Is Seidl's plan optimal for four electrons with a softened Coulomb repulsion?

On a continuous line, the unit cells from x = 0 to 13 have constant densities ρ = A 0.1, B 0.1, C 0.1, D 0.1, E 0.1, F 0.2, G 0.2, H 0.3, J 0.3, K 0.4, L 0.5, M 0.7, P 0.9. Pairs at distance d repel with w = 1/√(d² + 9). V is the least mean repulsion of any plan, a joint distribution of the 4 positions with density ρ.

Bounds on V are rounded outwards (lower ones down, upper ones up), and percentages come from the printed numbers. Numbers after “at least” are rounded down, and those after “within” up, as is the constant κ.

With ∫xρ = 36.8 and ∫x²ρ ≈ 381.93, the mean d² of a pair is at most (2/3)(381.93 − 1354.24/4) ≈ 28.9, which would need a fixed centre of mass. As w is falling and convex in d², V ≥ 0.974.

The running totals of ρ are 0.1, 0.2, 0.3, 0.4, 0.5, 0.7, 0.9, 1.2, 1.5, 1.9, 2.4, 3.1, 4. Seidl's plan puts particles where they reach t, t + 1, t + 2 and t + 3, for t uniform in (0, 1), moving linearly through
t | positions | repulsion, at the unrounded positions
0 | 0, 7.33, 10.2, 11.86 | 1.019
0.1 | 1, 7.67, 10.4, 12 | 1.056
0.2 | 2, 8, 10.6, 12.11 | 1.100
0.3 | 3, 8.33, 10.8, 12.22 | 1.148
0.4 | 4, 8.67, 11, 12.33 | 1.203
0.5 | 5, 9, 11.14, 12.44 | 1.267
0.7 | 6, 9.5, 11.43, 12.67 | 1.333
0.9 | 7, 10, 11.71, 12.89 | 1.406
1 | 7.33, 10.2, 11.86, 13 | 1.428
Integrating over t gives V ≤ 1.240079. The plan would be optimal if w were convex in d, but w is concave below d ≈ 2.12. The tangent at d = 3.82 stays under w down to 0, and using it on that stretch makes w convex and gives V ≥ 1.213891. The two differ because neighbours come within 1.15.

A plan on cell centres becomes a continuous one, with the same distances, when all particles slide together across their cells. This one gives V ≤ 1.2467:
probability | cells | d | repulsion, rounded
0.1 | AHLP | 7, 10, 12, 3, 5, 2 | 0.1313 + 0.0958 + 0.0808 + 0.2357 + 0.1715 + 0.2774 = 0.9925
0.1 | BHMM | 6, 10, 10, 4, 4, 0 | 0.1491 + 0.0958 + 0.0958 + 0.2000 + 0.2000 + 0.3333 = 1.0740
0.1 | CJLP | 6, 8, 10, 2, 4, 2 | 0.1491 + 0.1170 + 0.0958 + 0.2774 + 0.2000 + 0.2774 = 1.1167
0.1 | DJLP | 5, 7, 9, 2, 4, 2 | 0.1715 + 0.1313 + 0.1054 + 0.2774 + 0.2000 + 0.2774 = 1.1630
0.1 | EJMP | 4, 7, 8, 3, 4, 1 | 0.2000 + 0.1313 + 0.1170 + 0.2357 + 0.2000 + 0.3162 = 1.2002
0.2 | FKMP | 4, 6, 7, 2, 3, 1 | 0.2000 + 0.1491 + 0.1313 + 0.2774 + 0.2357 + 0.3162 = 1.3097
0.1 | GKMP | 3, 5, 6, 2, 3, 1 | 0.2357 + 0.1715 + 0.1491 + 0.2774 + 0.2357 + 0.3162 = 1.3856
0.1 | GLLP | 4, 4, 6, 0, 2, 2 | 0.2000 + 0.2000 + 0.1491 + 0.3333 + 0.2774 + 0.2774 = 1.4372
0.1 | HKMP | 2, 4, 5, 2, 3, 1 | 0.2774 + 0.2000 + 0.1715 + 0.2774 + 0.2357 + 0.3162 = 1.4782

For a lower bound, take any plan and round each coordinate up or down at random, independently and without bias, to a mesh of spacing h. That adds a variance of h²/6 on average, so if w″ ≤ κ the repulsion rises by at most κh²/6 for each pair, or κh² in all. Here w″ peaks at d² = 13.5, and κ = 0.0075 suffices. Whatever the plan, each cell's weight goes equally to its ends, giving node occupations m. So for any potential u on the nodes, the rounded plan costs at least the mesh bound, Σmu + min(repulsion − Σu), minimized over all their configurations. For h = 1, with an optimal u rounded:
x = 0, 1, 2, 3, 4, 5, 6, 7, 8, 9, 10, 11, 12, 13: m = 0.05, 0.1, 0.1, 0.1, 0.1, 0.15, 0.2, 0.25, 0.3, 0.35, 0.45, 0.6, 0.8, 0.45; u = 0, 0.0343, 0.0697, 0.1134, 0.1654, 0.2233, 0.2945, 0.381, 0.4295, 0.4715, 0.507, 0.4986, 0.4681, 0.3911
Rounded down, Σmu is 1.59758 and the minimum is −0.36378, with particles at 1, 8, 11 and 12.

Finer meshes, with upper bounds from sliding plans across cells of side h (the best of which stands for V in gap/V), give
h | nodes | mesh bound | κh², rounded up | V ≥ | V ≤ | gap/V | time
1 | 14 | 1.2338 | 0.0075 | 1.2263 | 1.2467 | 1.6% | 0.02 s
1/2 | 27 | 1.2376 | 0.0019 | 1.2357 | 1.2406 | 0.40% | 0.03 s
1/4 | 53 | 1.23848 | 0.00047 | 1.23801 | 1.23927 | 0.10% | 0.2 s
1/8 | 105 | 1.23872 | 0.00012 | 1.23860 | 1.23894 | 0.027% | 3 s

In the finest mesh plan, particles can coincide, and the centre of mass has variance 0.75, against 0.91 in Seidl's. A particle's mean distance to its nearest neighbour, by its cell, is (uncertified)
cell | A | B | C | D | E | F | G | H | J | K | L | M | P
Seidl's plan | 7.00 | 6.33 | 5.67 | 5.00 | 4.33 | 3.75 | 3.25 | 2.80 | 2.39 | 1.93 | 1.54 | 1.29 | 1.31
mesh plan | 7.00 | 6.33 | 5.67 | 5.00 | 4.33 | 3.91 | 3.21 | 2.86 | 2.74 | 1.93 | 1.02 | 0.90 | 1.48

The best of these bounds are 1.23860 ≤ V ≤ 1.23894, so Seidl's plan is too high by at least 0.091%. Changing the range in w = 1/√(d² + s), and taking the better of the mesh h = 1/8 and the bounds from Seidl's plan:
s | V ≥ | V ≤ | Seidl's plan | which is
1 | 1.81152 | 1.81181 | 1.81181 | within 0.017%, but not proved optimal
4 | 1.487401 | 1.488209 | 1.488304 | too high by at least 0.0063%
25 | 0.91419 | 0.91430 | 0.91729 | too high by at least 0.32%
81 | 0.58949 | 0.58953 | 0.59208 | too high by at least 0.43%